A spin-3 Bose gas with collision energies 6, 0, 5, 3: bounds for all particle numbers

N bosons of spin f = 3 share one spatial mode, so each has 7 states. With n_F the number of pairs of total spin F = 0, 2, 4, 6,
H = 6 n₀ + 5 n₄ + 3 n₆.
Bound the ground-state energy E_N for every N, and the energy per pair e = lim 2E_N/N².

Bounds are rounded outwards (lower ones down, upper ones up). Gaps and percentages come from the printed numbers.

The energy per pair is linear in the fractions x_F of pairs with each F, and any condensate bounds it from above. In one Zeeman state the x_F are squared Clebsch–Gordan coefficients, and the energies are about 3 for |3⟩, 3.909 for |2⟩, 2.662 for |1⟩ and 3.325 for |0⟩. The lowest has x = (0, 2/7, 20/77, 5/11). Among all superpositions of two Zeeman states, the following have the two lowest interior minima. The state √p |2⟩ + √(1 − p) |0⟩ has (43/11) p² + (256/77) (1 − p)² + (254/77) p(1 − p), which is 20309/7777 ≤ 2.612 at p = 43/101. The state √p |3⟩ + √(1 − p) |−3⟩ has 3 p² + 3 (1 − p)² + (355/77) p(1 − p), which is 817/308 ≤ 2.653 at p = 1/2. Varying all 7 amplitudes gives e ≤ 2.604, with x ≈ (0.068, 0.296, 0.144, 0.492).

For k = 1, …, 6, the rank-k multipole's square, N + 2 Σ R_k(F) n_F with the 6j symbol R_k(F) = 7{3 3 F; 3 3 k}, isn't negative. So G_k = Σ R_k(F) x_F ≥ −1/(N − 1), which tends to 0. Minimizing over the x_F under such conditions bounds e from below. Start from e ≥ 0 at x₂ = 1, and each time impose the violated one that gains most.
1. G₄ = (198 x₀ − 99 x₂ + 97 x₄ + 9 x₆)/198 is −0.5 there. Imposing G₄ ≥ 0 gives e ≥ 2.000, at x₀ = 1/3 and x₂ = 2/3. In its place, G₁ (which was −0.75) would give 1.500.
2. G₁ = (−12 x₀ − 9 x₂ − 2 x₄ + 9 x₆)/12 is −5/6 there. Imposing G₁ ≥ 0 gives e ≥ 2.428, at x₀ = 1/7, x₂ = 1/3 and x₆ = 11/21. In its place, G₃ (which was −0.22) would give 2.300 and G₅ (which was −0.056) would give 2.074.
All 6 now hold. As Σ x_F = 1,
6 x₀ + 5 x₄ + 3 x₆ = 17/7 + (143/35) G₄ + (18/35) G₁ + (59/90) x₄,
so for every N, (17/7) N(N − 1) − (23/5) N ≤ 2E_N ≤ 2.604 N(N − 1).

Unrounded, the best condensate has G₁ ≈ 0.055, G₂ ≈ 0.29, G₃ ≈ 0.088, G₄ ≈ 0.013, G₅ ≈ 0.097, G₆ ≈ 0.20. With its energy rounded up to 2.604, the excess of 0.176 over 2.428 comes from the certificate's terms (multiplier times value in the unrounded state), led by (59/90)·0.144 for x₄ (54%), (143/35)·0.0128 for G₄ (30%) and (18/35)·0.0554 for G₁ (16%).

Any q of the bosons have at least the q-particle ground energy, so that energy per pair also bounds e. It can be taken for the plain H, or after subtracting the best multiples of the G_k.
q | levels | e ≥, plain | e ≥, with G_k | gap | time
2 | 4 | 0.000 | 2.428 | 29% | <1 ms
3 | 8 | 1.287 | 2.440 | 27% | 80 ms
4 | 18 | 1.720 | 2.446 | 26% | 0.1 s
6 | 58 | 2.072 | 2.461 | 23% | 0.2 s
8 | 151 | 2.230 | 2.473 | 21% | 0.3 s
12 | 676 | 2.363 | 2.486 | 19% | 1 s
Gaps are shares of 45/14 − 2.604, the gain over the mean pair energy. So 2.486 ≤ e ≤ 2.604, with the lower bound from the row q = 12, whose own certificate isn't printed. With the energy capped at that upper bound, the linear program proves that the optimal condensate has 0.012 ≤ x₀ and a spin per boson, √(12 G₁), of at most 2.03.

At finite N, the bounds on E_N are:
N | ≥ (same certificate) | ≥ (linear program at this N) | ≤ (diagonalization) | ≤ (condensate)
8 | 49.6 | 49.6 | 62.5 | 73.0
9 | 66.7 | 66.7 | 81.7 | 93.8
12 | 132.6 | 132.6 | 156.0 | 171.9
16 | 254.6 | 254.6 | 291.5 | 312.5
24 | 615.0 | 615.0 | 687.8 | 718.8